A three-state model of the dipole moment μ_z of VO₂, bounded by hand

VO₂ lies in the yz plane, with z pointing from V along the bisector of its two equal bonds. It has V–O = 1.59 Å and ∠OVO = 112°. Take the Coulomb Hamiltonian Ĥ of 9 electrons (30 more are frozen) in 8 orbitals: 1a₂² 9a₁² 3b₁² 6b₂² 10a₁¹ of Hartree–Fock (ROHF) in def2-TZVP, and the lowest 3 of the 5 virtual combinations closest to the MINAO space. A is the dipole moment μ_z, Σqz over all charges q, about the centre of nuclear charge (in D).

Keep only the ROHF determinant Φ and the normalized parts 1a₂² → 2a₂² of ĤΦ and 1a₂ → 2a₂ of AΦ. In that order, rounding defines a finite model. With rows separated by semicolons, the energy above Φ's, in 0.01 Eh, is
H = [0, 10, 0; 10, 81, 17; 0, 17, 43],
and A = −7.521 + 0.1B, with
B = [0, 0, 26; 0, 40, 26; 26, 26, 20].
Enclose ⟨B⟩ in the lowest eigenvector ψ of H, whose eigenvalue is E₀. Bounds are rounded outwards.

The bounds on s² and 2sΔ, and the second proof's energy U, are rounded up before they are used. Widths and the percentage come from the printed numbers.

Without its first row and column, H has Gershgorin discs that start at 81 − 17 = 64 and 43 − 17 = 26. By interlacing, its second eigenvalue is at least β = 26. The discs of B give −32 ≤ B ≤ 72. A trial vector with mean energy U and variance σ² is within an angle of ψ whose sine s obeys s² ≤ σ²/(σ² + (β − U)²). If B has mean b and variance Δ² in it, splitting ψ along and across it gives b − 2sΔ − s²(b + 32) ≤ ⟨B⟩ ≤ b + 2sΔ + s²(72 − b).

Φ itself has U = b = 0, σ² = 10² = 100 and Δ² = 26² = 676. So s² ≤ 100/(100 + 26²) ≈ 0.129, 2sΔ ≤ 18.7, and ⟨B⟩ lies in [−23, 28].

First-order perturbation theory gives (1, −10/81, 0/43), and 20 times that rounds to v = (20, −2, 0). Then v·v = 404, Hv = (−20, 38, −34) and Bv = (0, −80, 468), so U = −476/404 ≈ −1.17822, σ² = 3000/404 − U² ≈ 6.0375, b = 160/404 ≈ 0.396 and Δ² = 225424/404 − b² ≈ 557.8. So s² ≤ 6.0375/(6.0375 + 27.178²) ≈ 0.00811, 2sΔ ≤ 4.26, and ⟨B⟩ lies in [−4.2, 5.3].

Correcting each entry but the first by its residual over H_ii − U gives (20, −2 − 35.6/82.2, 34/44.2), and 5 times that rounds to v = (100, −12, 4). Then v·v = 10160, Hv = (−120, 96, −32) and Bv = (104, −376, 2368), so U = −13280/10160 ≈ −1.307087, σ² = 24640/10160 − U² ≈ 0.71672, b = 24384/10160 ≈ 2.400 and Δ² = 5759616/10160 − b² ≈ 561.1. So s² ≤ 0.71672/(0.71672 + 27.307²) ≈ 0.000961, 2sΔ ≤ 1.47, and ⟨B⟩ lies in [0.8, 4.0].

Correcting each entry but the first by its residual over H_ii − U gives (100, −12 − 80.3/82.3, 4 + 26.8/44.3), and 5 times that rounds to v = (500, −65, 23). Then v·v = 254754, Hv = (−650, 126, −116) and Bv = (598, −2002, 11770), so U = −335858/254754 ≈ −1.3183620, σ² = 451832/254754 − U² ≈ 0.035523, b = 699840/254754 ≈ 2.747 and Δ² = 142898508/254754 − b² ≈ 553.4. So s² ≤ 0.035523/(0.035523 + 27.318²) ≈ 4.76×10⁻⁵, 2sΔ ≤ 0.325, and ⟨B⟩ lies in [2.42, 3.08].

A second proof needs no gap. If H + λB − L is positive, its mean in ψ gives λ⟨B⟩ ≥ L − E₀ ≥ L − U, with U = −1.31836 from the last v. Each L is just under the lowest eigenvalue of H + λB, found numerically, at the best of 12 round λ of each sign. For λ = 0.01 and L = −1.29099 that matrix is [1.29099, 10, 0.26; 10, 82.69099, 17.26; 0.26, 17.26, 44.49099]. Eliminating from the last row up, exactly but shown rounded, leaves [1.289471, 9.899135; 9.899135, 75.995081], and finally 1.289471 − 9.899135²/75.995081 ≈ 7×10⁻⁶. All pivots are positive, so ⟨B⟩ ≥ (−1.29099 + 1.31836)/0.01 = 2.737.

For λ = −0.01 and L = −1.35044 that matrix is [1.35044, 10, −0.26; 10, 81.95044, 16.74; −0.26, 16.74, 44.15044]. Eliminating from the last row up, exactly but shown rounded, leaves [1.348909, 10.098581; 10.098581, 75.603332], and finally 1.348909 − 10.098581²/75.603332 ≈ 9×10⁻⁶. All pivots are positive, so ⟨B⟩ ≤ (−1.35044 + 1.31836)/(−0.01) = 3.208.

The second proof's interval is 1.4 times narrower than the first proof's best. Together they put ⟨B⟩ in [2.737, 3.08], and this model's ⟨A⟩ in [−7.2473, −7.213] D. Diagonalization (uncertified) gives E₀ = −1.31929, a second eigenvalue of 36.8 against β = 26, and ⟨B⟩ = 2.972, of whose size the width is 12%. With all ²A₁ states of these orbitals, ⟨A⟩ would be −6.68; the bounds cover neither the truncation nor the rounding.